Which solvable potential comes closest to a sum of two powers in five dimensions?

In the continuum in five dimensions, H = −∇² + V(r) (ħ = 1, mass ½), with V(r) = r + 15√r. With n radial nodes, bound the levels (n = 0, ℓ = 1), (n = 1, ℓ = 0), (n = 1, ℓ = 1) and (n = 2, ℓ = 0) by pointwise comparison with solvable potentials. Errors, in brackets, are relative to the kinetic energy.

Bounds are rounded outwards (lower ones down, upper ones up). Errors and the gap come from the printed numbers.

Let U be V plus the centrifugal term. If U − W ≥ c everywhere, min–max puts each level above c plus W's level, and U − W ≤ c puts it below. Each c is proved in interval arithmetic, for rounded parameters. Only some of the forms tried are listed. On each side the last is the best, leaving aside any that barely improves on a simpler one. Errors are measured from the middle of the node count's interval.

For n = 0, ℓ = 1, U = r + 15√r + 6/r², and a validated node count gives 24.7108 < E < 24.7109, with a kinetic energy near 5.24.
- The Coulomb form, W = s(s − 1)/r² − b/r, has the level −b²/(2n + 2s)². With s = 3 and b = 13.5: W = 6/r² − 13.5/r and U − W ≥ 28.778, tightest at r ≈ 1.3. Adding −(13.5/6)² ≈ −5.063 gives E ≥ 23.71 (19%).
- The Pöschl–Teller form, W = α²s(s − 1)/sinh²(αr) − α²b(b + 1) sech²(αr), has the level −α²(b − s − 2n)² if b > s + 2n. With α = 0.46, s = 2.73 and b = 8.77: W = 0.99936564/sinh²(0.46r) − 18.13050164 sech²(0.46r) and U − W ≥ 32.3715, tightest at r ≈ 0.95 and 1.8. Adding −(0.46·6.04)² ≈ −7.71951 gives E ≥ 24.651 (1.1%).
- From below, the search found no gain from moving s away from 3 in the Coulomb form.
- The oscillator form, W = s(s − 1)/r² + b²r², has the level b(4n + 2s + 1). With s = 3 and b = 1.53: W = 6/r² + 2.3409r² and U − W ≤ 14.605, tightest at r ≈ 1.5. Adding 1.53·7 ≈ 10.710 gives E ≤ 25.32 (12%).
- The trigonometric Rosen–Morse form, W = s(s − 1)α²/sin²(αr) − bα cot(αr), has the level −b²/(2n + 2s)² + α²(n + s)² inside a wall at π/α. With α = 0.64, s = 3.79 and b = 15.2: W = 4.33115136/sin²(0.64r) − 9.728 cot(0.64r) and U − W ≤ 22.9232, tightest at r ≈ 0.96 and 1.8. Adding 2.4256² − (15.2/7.58)² ≈ 1.8624 gives E ≤ 24.786 (1.4%).
- From above, the search found no gain from moving s away from 3 in the oscillator form.
The gap is 2.6%. This is how far the two best curves lie from U:
r | 0.68 | 1 | 1.4 | 1.9 | 2.5
probability inside r | 2% | 14% | 46% | 83% | 98%
Pöschl–Teller, below | 0.233 | 0.002 | 0.025 | 0.006 | 0.317
trigonometric Rosen–Morse, above | 0.342 | 0.002 | 0.034 | 0.007 | 0.365

For n = 1, ℓ = 0, U = r + 15√r + 2/r², and a validated node count gives 26.708 < E < 26.709, with a kinetic energy near 5.69.
- Coulomb, with s = 2 and b = 13.5: W = 2/r² − 13.5/r and U − W ≥ 28.778, tightest at r ≈ 1.3. Adding −(13.5/6)² ≈ −5.063 gives E ≥ 23.71 (53%).
- Pöschl–Teller, with α = 0.48, s = 1.79 and b = 8.82: W = 0.32580864/sinh²(0.48r) − 19.95549696 sech²(0.48r) and U − W ≥ 32.337, tightest at r ≈ 0.58 and 2.1. Adding −(0.48·5.03)² ≈ −5.829 gives E ≥ 26.50 (3.7%).
- Oscillator, with s = 2 and b = 1.33: W = 2/r² + 1.7689r² and U − W ≤ 16.199, tightest at r ≈ 1.8. Adding 1.33·9 ≈ 11.970 gives E ≤ 28.17 (26%).
- Trigonometric Rosen–Morse, with α = 0.7, s = 2.71 and b = 11.9: W = 2.270709/sin²(0.7r) − 8.33 cot(0.7r) and U − W ≤ 22.847, tightest at r ≈ 2.2. Adding 2.597² − (11.9/7.42)² ≈ 4.172 gives E ≤ 27.02 (5.5%).

For n = 1, ℓ = 1, U = r + 15√r + 6/r², and a validated node count gives 29.355 < E < 29.356, with a kinetic energy near 6.28.
- Coulomb, with s = 3 and b = 19.2: W = 6/r² − 19.2/r and U − W ≥ 32.55, tightest at r ≈ 1.7. Adding −(19.2/8)² ≈ −5.760 gives E ≥ 26.79 (41%).
- Pöschl–Teller, with α = 0.38, s = 2.7 and b = 11.8: W = 0.662796/sinh²(0.38r) − 21.810176 sech²(0.38r) and U − W ≥ 36.502, tightest at r ≈ 2.5. Adding −(0.38·7.1)² ≈ −7.279 gives E ≥ 29.22 (2.2%).
- Oscillator, with s = 3 and b = 1.19: W = 6/r² + 1.4161r² and U − W ≤ 17.599, tightest at r ≈ 2.2. Adding 1.19·11 ≈ 13.090 gives E ≤ 30.69 (21%).
- Trigonometric Rosen–Morse, with α = 0.54, s = 4.01 and b = 18.9: W = 3.51964116/sin²(0.54r) − 10.206 cot(0.54r) and U − W ≤ 25.774, tightest at r ≈ 2.6. Adding 2.7054² − (18.9/10.02)² ≈ 3.761 gives E ≤ 29.54 (2.9%).

For n = 2, ℓ = 0, U = r + 15√r + 2/r², and a validated node count gives 31.063 < E < 31.064, with a kinetic energy near 6.67.
- Coulomb, with s = 2 and b = 19.2: W = 2/r² − 19.2/r and U − W ≥ 32.55, tightest at r ≈ 1.7. Adding −(19.2/8)² ≈ −5.760 gives E ≥ 26.79 (64%).
- Pöschl–Teller, with α = 0.39, s = 1.77 and b = 12.1: W = 0.20729709/sinh²(0.39r) − 24.109371 sech²(0.39r) and U − W ≥ 36.807, tightest at r ≈ 2.8. Adding −(0.39·6.33)² ≈ −6.094 gives E ≥ 30.71 (5.3%).
- Oscillator, with s = 2 and b = 1.09: W = 2/r² + 1.1881r² and U − W ≤ 18.798, tightest at r ≈ 2.4. Adding 1.09·13 ≈ 14.170 gives E ≤ 32.97 (29%).
- Trigonometric Rosen–Morse, with α = 0.57, s = 2.96 and b = 15.6: W = 1.88493984/sin²(0.57r) − 8.892 cot(0.57r) and U − W ≤ 26.052, tightest at r ≈ 0.62 and 2.9. Adding 2.8272² − (15.6/9.92)² ≈ 5.520 gives E ≤ 31.58 (7.7%).

By these comparisons, the step from (n = 0, ℓ = 1) up to (n = 1, ℓ = 0) is between 1.71 and 2.37, which proves their order.